Is Seidl's plan optimal for five electrons with a softened Coulomb repulsion?

On a continuous line, the unit cells from x = 0 to 13 have constant densities ρ = A 0.5, B 0.6, C 0.5, D 0.3, E 0.2, F 0.1, G 0.2, H 0.4, J 0.6, K 0.6, L 0.5, M 0.3, P 0.2. Pairs at distance d repel with w = 1/√(d² + 4). V is the least mean repulsion of any plan, a joint distribution of the 5 positions with density ρ.

Bounds on V are rounded outwards (lower ones down, upper ones up), and percentages come from the printed numbers. Numbers after “at least” are rounded down, and those after “within” up, as is the constant κ.

With ∫xρ = 31.2 and ∫x²ρ ≈ 270.27, the mean d² of a pair is at most (1/2)(270.27 − 973.44/5) ≈ 37.8, which would need a fixed centre of mass. As w is falling and convex in d², V ≥ 1.546.

The running totals of ρ are 0.5, 1.1, 1.6, 1.9, 2.1, 2.2, 2.4, 2.8, 3.4, 4, 4.5, 4.8, 5. Seidl's plan puts particles where they reach t, t + 1, t + 2, t + 3 and t + 4, for t uniform in (0, 1), moving linearly through
t | positions | repulsion, at the unrounded positions
0 | 0, 1.83, 4.5, 8.33, 10 | 2.139
0.1 | 0.2, 2, 5, 8.5, 10.2 | 2.131
0.2 | 0.4, 2.2, 6, 8.67, 10.4 | 2.139
0.4 | 0.8, 2.6, 7, 9, 10.8 | 2.174
0.5 | 1, 2.8, 7.25, 9.17, 11 | 2.179
0.6 | 1.17, 3, 7.5, 9.33, 11.33 | 2.158
0.8 | 1.5, 3.67, 8, 9.67, 12 | 2.116
0.9 | 1.67, 4, 8.17, 9.83, 12.5 | 2.069
1 | 1.83, 4.5, 8.33, 10, 13 | 2.029
Integrating over t gives V ≤ 2.1334. The plan would be optimal if w were convex in d, but w is concave below d ≈ 1.41. The tangent at d = 2.55 stays under w down to 0, and using it on that stretch makes w convex and gives V ≥ 2.1189. The two differ because neighbours come within 1.67.

A plan on cell centres becomes a continuous one, with the same distances, when all particles slide together across their cells. This one gives V ≤ 2.155:
probability | cells | d | repulsion, rounded
0.1 | ACFJL | 2, 5, 8, 10, 3, 6, 8, 3, 5, 2 | 2.1319
0.2 | ACGJL | 2, 6, 8, 10, 4, 6, 8, 2, 4, 2 | 2.1647
0.1 | ACHKL | 2, 7, 9, 10, 5, 7, 8, 2, 3, 1 | 2.2199
0.1 | ACHKM | 2, 7, 9, 11, 5, 7, 9, 2, 4, 2 | 2.0511
0.1 | BBEJL | 0, 3, 7, 9, 3, 7, 9, 4, 6, 2 | 2.2816
0.2 | BDHKM | 2, 6, 8, 10, 4, 6, 8, 2, 4, 2 | 2.1647
0.1 | BDJKP | 2, 7, 8, 11, 5, 6, 9, 1, 4, 3 | 2.1021
0.1 | BEJKP | 3, 7, 8, 11, 4, 5, 8, 1, 4, 3 | 2.1042

For a lower bound, take any plan and round each coordinate up or down at random, independently and without bias, to a mesh of spacing h. That adds a variance of h²/6 on average, so if w″ ≤ κ the repulsion rises by at most κh²/6 for each pair, or 5κh²/3 in all. Here w″ peaks at d² = 6, and κ = 0.0253 suffices. Whatever the plan, each cell's weight goes equally to its ends, giving node occupations m. So for any potential u on the nodes, the rounded plan costs at least the mesh bound, Σmu + min(repulsion − Σu), minimized over all their configurations. For h = 1, with an optimal u rounded:
x = 0, 1, 2, 3, 4, 5, 6, 7, 8, 9, 10, 11, 12, 13: m = 0.25, 0.55, 0.55, 0.4, 0.25, 0.15, 0.15, 0.3, 0.5, 0.6, 0.55, 0.4, 0.25, 0.1; u = 0.085, 0.229, 0.348, 0.337, 0.332, 0.35, 0.36, 0.399, 0.488, 0.494, 0.443, 0.287, 0.136, 0
Rounded down, Σmu is 1.7154 and the minimum is 0.4176, with particles at 2, 4, 8, 10 and 12.

Finer meshes, with upper bounds from sliding plans across cells of side h (the best of which stands for V in gap/V), give
h | nodes | mesh bound | 5κh²/3, rounded up | V ≥ | V ≤ | gap/V | time
1 | 14 | 2.133 | 0.043 | 2.090 | 2.155 | 3.0% | 0.05 s
1/2 | 27 | 2.1332 | 0.0106 | 2.1226 | 2.1395 | 0.79% | 0.3 s
1/4 | 53 | 2.1333 | 0.0027 | 2.1306 | 2.1348 | 0.20% | 3 s

The best of these bounds are 2.1306 ≤ V ≤ 2.1334, so Seidl's plan is within 0.14%, but not proved optimal. Changing the range in w = 1/√(d² + s), and taking the better of the mesh h = 1/4 and the bounds from Seidl's plan:
s | V ≥ | V ≤ | Seidl's plan | which is
0.25 | 2.6140 | 2.6141 | 2.6141 | optimal, as the tangent at d = 0.64 leaves w unchanged at all its distances
1 | 2.4768 | 2.4769 | 2.4769 | optimal, as the tangent at d = 1.28 leaves w unchanged at all its distances
9 | 1.8292 | 1.8309 | 1.8332 | too high by at least 0.12%
36 | 1.254034 | 1.254377 | 1.260151 | too high by at least 0.46%